A lower bound from overlapping impurity models for a 15-site piece of the square lattice in the Hubbard model

The sites, with one orbital each, lie on a square grid:

 1   2           3
 4   5   6   7   8
 9  10      11  12  13
                14  15

The 18 nearest-neighbour bonds are 1–2, 4–5–6–7–8, 9–10, 11–12–13, 14–15, 1–4, 2–5, 3–8, 4–9, 5–10, 7–11, 8–12, 12–14 and 13–15. The Hamiltonian is H = −t Σ hᵢⱼ + U Σ nᵢ↑nᵢ↓, where hᵢⱼ = Σσ (c†ᵢσ cⱼσ + h.c.) hops along a bond. Here t = 1 and U = 3, so energies are in units of t.

We bound E₀, the lowest energy of this finite lattice model with 15 electrons, by writing H as small impurity models plus free electrons.

Bounds are rounded outwards (lower ones down, upper ones up). Gaps and their percentages come from the printed numbers.

The one-electron levels are ±2.623, ±2.472, ±1.649, ±1, ±0.934, ±0.599, ±0.236 and 0, so 15 free electrons leave an open shell, with one in the orbital at 0. The best determinant found gives −9.555 and a matrix-product state of bond dimension 320 gives E₀ ≤ −10.748. The difference, 1.193, serves as the correlation energy.

Let P be the spin-summed density matrix of free electrons at a temperature τ. For τ = 0.7, the best of seven tried for single sites, the chemical potential is 0.00 and the occupations, each rounded from its full value, are 1.95, 1.94, 1.83, 1.61, 1.58, 1.40, 1.17, 1.00, 0.83, 0.60, 0.42, 0.39, 0.17, 0.06 and 0.05. In P, site i is tied to just one other orbital, its bath fᵢ ∝ Σ Pᵢⱼcⱼ over j ≠ i. Since 3n↑n↓ = 1.5(n − 1)² + 1.5(n − 1), we take from H, for each site, the two-orbital piece 1.5(nᵢ − 1)² − vΣσ(c†ᵢσfᵢσ + h.c.), with fᵢ normalized. What remains has no interaction, and the lowest energies of all the parts add up to a lower bound, although the fᵢ overlap. A piece's lowest energy is 0.75 − √(0.5625 + 4v²). Below, fᵢ is row i of 100P, rounded and without its smallest entries, for the first of the equivalent sites; v is tuned; and the slack is the piece's mean in the symmetry-averaged trial state less its bound.

sites | fᵢ ∝ | v | energy ≥ | slack
1, 9 | 48c₂ + 44c₄ − 14c₁₀ − 8c₆ | 0.6 | −0.6651 | 0.104
2, 10 | 48c₁ + 40c₅ − 14c₉ − 4c₇ | 0.46 | −0.4370 | 0.119
3 | 53c₈ − 10c₁₁ − 5c₆ − 4c₁₃ − 4c₁₄ | 0.38 | −0.3178 | 0.044
4 | 44c₁ + 44c₉ + 30c₅ − 3c₇ | 0.41 | −0.3613 | 0.138
5 | 44c₆ + 40c₂ + 40c₁₀ + 30c₄ − 4c₁₁ − 3c₈ | 0.57 | −0.6146 | 0.155
6 | 47c₇ + 44c₅ − 8c₁ − 8c₉ − 8c₁₂ − 5c₃ | 0.54 | −0.5649 | 0.118
7 | 47c₆ + 43c₁₁ + 38c₈ − 7c₁₃ − 7c₁₄ − 4c₂ − 4c₁₀ − 3c₄ | 0.58 | −0.6314 | 0.144
8 | 53c₃ + 38c₇ + 35c₁₂ − 7c₁₅ − 3c₅ | 0.64 | −0.7336 | 0.103
11 | 43c₇ + 40c₁₂ − 10c₃ − 8c₁₅ − 4c₅ | 0.46 | −0.4370 | 0.129
12 | 40c₁₁ + 39c₁₃ + 39c₁₄ + 35c₈ − 8c₆ | 0.61 | −0.6821 | 0.180
13, 14 | 46c₁₅ + 39c₁₂ − 7c₇ − 4c₃ | 0.37 | −0.3037 | 0.145
15 | 46c₁₃ + 46c₁₄ − 8c₁₁ − 7c₈ | 0.53 | −0.5485 | 0.131

The 15 pieces add up to at least −7.7028. H's one-body matrix less theirs has eigenvalues e = ±1.2106, ±1.0565, ±0.3980, ±0.0409, ±0.0014, ±0.0009, ±0.00002 and 0, and the remainder is Σ e(n − 1) over those orbitals. With 15 electrons Σ e(n − 1) is at least −5.417, so E₀ ≥ −5.417 − 7.7028 = −13.1198. The 15 pieces' slacks add up to 1.878, which is 79% of the 2.3718 between this and the upper bound.

With P unrounded, τ sets how far the baths reach. A piece can also be a bond with its baths (orthogonalized to it and each other), any one-body terms and tuned shares of U. Each bound is found and verified in about 0.2 s for sites and 1.0 s for bonds, and gaps are shares of the correlation energy.

τ | neighbours' share of Σ Pᵢⱼ², i ≠ j | E₀ ≥ from 15 sites | gap | E₀ ≥ from 18 bonds | gap
0.1 | 83% | −14.435 | 309% | −12.454 | 143%
0.2 | 86% | −13.872 | 262% | −12.244 | 125%
0.3 | 90% | −13.492 | 230% | −12.084 | 112%
0.5 | 94% | −13.147 | 201% | −11.840 | 92%
0.7 | 97% | −13.114 | 198% | −11.693 | 79%
1 | 99% | −13.283 | 212% | −11.613 | 73%
2 | 99.9% | −13.751 | 252% | −11.754 | 84%

Without baths, the bounds and gaps are −19.028 (694%) for sites, −16.556 (487%) for bonds, −14.378 (304%) for triples and −12.361 (135%) for connected sets of four. At best, −11.613 ≤ E₀ ≤ −10.748. At other U, the best of those temperatures give:

U | best determinant | E₀ ≤ | τ | E₀ ≥ from sites | gap | τ | E₀ ≥ from bonds | gap
0.5 | −17.217 | −17.285 | 0.2 | −17.632 | 510% | 0.1 | −17.412 | 187%
1 | −15.413 | −15.686 | 0.3 | −16.507 | 301% | 0.1 | −16.040 | 130%
2 | −12.039 | −12.926 | 0.5 | −14.646 | 194% | 0.7 | −13.626 | 79%
4 | −7.808 | −9.084 | 0.7 | −11.818 | 214% | 1 | −10.029 | 74%
8 | −4.327 | −5.411 | 2 | −7.959 | 235% | 2 | −6.139 | 67%